The Neumann gap of a polyomino of 19 squares

· A · · · ·
· B · · C D
E F G H I J
K L M N O P
Q R · S · ·

With ∂ψ/∂n = 0 on the boundary of these 19 unit squares, the continuum −∇² has λ₁ = 0. Bound λ₂. Does the Payne–Weinberger bound for convex regions survive?

Bounds are rounded outwards (lower ones down, upper ones up). Widths and ratios come from the printed bounds.

Let m be the mean of ψ on a square. Over adjacent pairs, Σ(m − m′)² ≤ ∫|∇ψ|², and the variance within the squares is at most ∫|∇ψ|²/π². Adding the variances between and within them gives 1/λ₂ ≤ 1/a + 1/π², where a is the gap of the squares' graph Laplacian.

Dropping DJ, KL, LM, MN, NO, OP and QR leaves a tree. Join every pair of squares by its path. By Cauchy–Schwarz, 19/a is at most the largest total length of the paths through one link.

link | smaller side | sizes | each side's summed distances to it | total length
GH | CDHIJNOPS | 9, 10 | 16, 21 | 9×10 + 10×16 + 9×21 = 439
FG | ABEFKLQR | 8, 11 | 12, 26 | 8×11 + 11×12 + 8×26 = 428
HI | CDIJOP | 6, 13 | 7, 34 | 6×13 + 13×7 + 6×34 = 373
EF | EKQ | 3, 16 | 3, 43 | 3×16 + 16×3 + 3×43 = 225
EK | KQ | 2, 17 | 1, 59 | 2×17 + 17×1 + 2×59 = 169
CI | CD | 2, 17 | 1, 51 | 2×17 + 17×1 + 2×51 = 153
IJ | JP | 2, 17 | 1, 51 | 2×17 + 17×1 + 2×51 = 153
BF | AB | 2, 17 | 1, 46 | 2×17 + 17×1 + 2×46 = 143
FL | LR | 2, 17 | 1, 46 | 2×17 + 17×1 + 2×46 = 143
HN | NS | 2, 17 | 1, 44 | 2×17 + 17×1 + 2×44 = 139
KQ | Q | 1, 18 | 0, 76 | 18 + 76 = 94
CD | D | 1, 18 | 0, 68 | 18 + 68 = 86
JP | P | 1, 18 | 0, 68 | 18 + 68 = 86
AB | A | 1, 18 | 0, 63 | 18 + 63 = 81
LR | R | 1, 18 | 0, 63 | 18 + 63 = 81
NS | S | 1, 18 | 0, 61 | 18 + 61 = 79
IO | O | 1, 18 | 0, 53 | 18 + 53 = 71
GM | M | 1, 18 | 0, 45 | 18 + 45 = 63

So a ≥ 19/439 and λ₂ ≥ 0.0430. The full Laplacian has the diagonal (1, 2, 2, 2, 2, 4, 3, 3, 4, 3, 3, 4, 3, 4, 3, 2, 2, 2, 1). With 0.148 taken off it, the pivots are 0.852, 0.678, 1.85, 1.31, 1.85, 1.84, 2.31, 2.42, 2.68, 1.35, 2.11, 2.25, 1.45, 2.11, 1.34, −0.786, 1.26, 0.309, 0.034. Only P's is negative, so a > 0.148 and λ₂ ≥ 0.145. From above, try a bilinear ψ with these corner values:

  · −21 −20   ·   ·   ·   ·
  · −18 −19   ·  20  21  22
−17 −16 −11   2  15  20  21
−17 −15  −8   2  12  18  20
−17 −15 −10   4  10  17  20
−17 −16 −15   8   7   ·   ·

Summed from A to S, ∫|∇ψ|² = (28 + 210 + 124 + 12 + 16 + 244 + 816 + 816 + 220 + 28 + 24 + 226 + 880 + 400 + 268 + 40 + 16 + 124 + 88)/6 = 2290/3, ∫ψ² = (13702 + 9312 + 13054 + 15882 + 9514 + 5746 + 912 + 2568 + 9616 + 14056 + 9228 + 5296 + 760 + 1960 + 7444 + 12676 + 9514 + 7114 + 1924)/36 = 75139/18 and ∫ψ = 7/4. Without its mean, ψ gives λ₂ ≤ 0.183. On triangles of diameter h, Crouzeix–Raviart elements with Liu's correction, and conforming linear ones, give these lower and upper bounds:

h | edges | lower | upper | width/upper | time
1 | 127 | 0.156 | 0.185 | 16% | 7 ms
1/2 | 482 | 0.163 | 0.175 | 6.9% | 10 ms
1/4 | 1876 | 0.1669 | 0.1714 | 2.6% | 30 ms
1/8 | 7400 | 0.1682 | 0.1700 | 1.1% | 0.2 s (also bounding λ₃ to λ₆)

The farthest corners are 6 apart across and 4 in height. For a convex region, Payne and Weinberger would give λ₂ ≥ π²/52 ≥ 0.1898. Here that is false: it is 1.12 times the upper bound 0.1700, and the bilinear trial state already refutes it.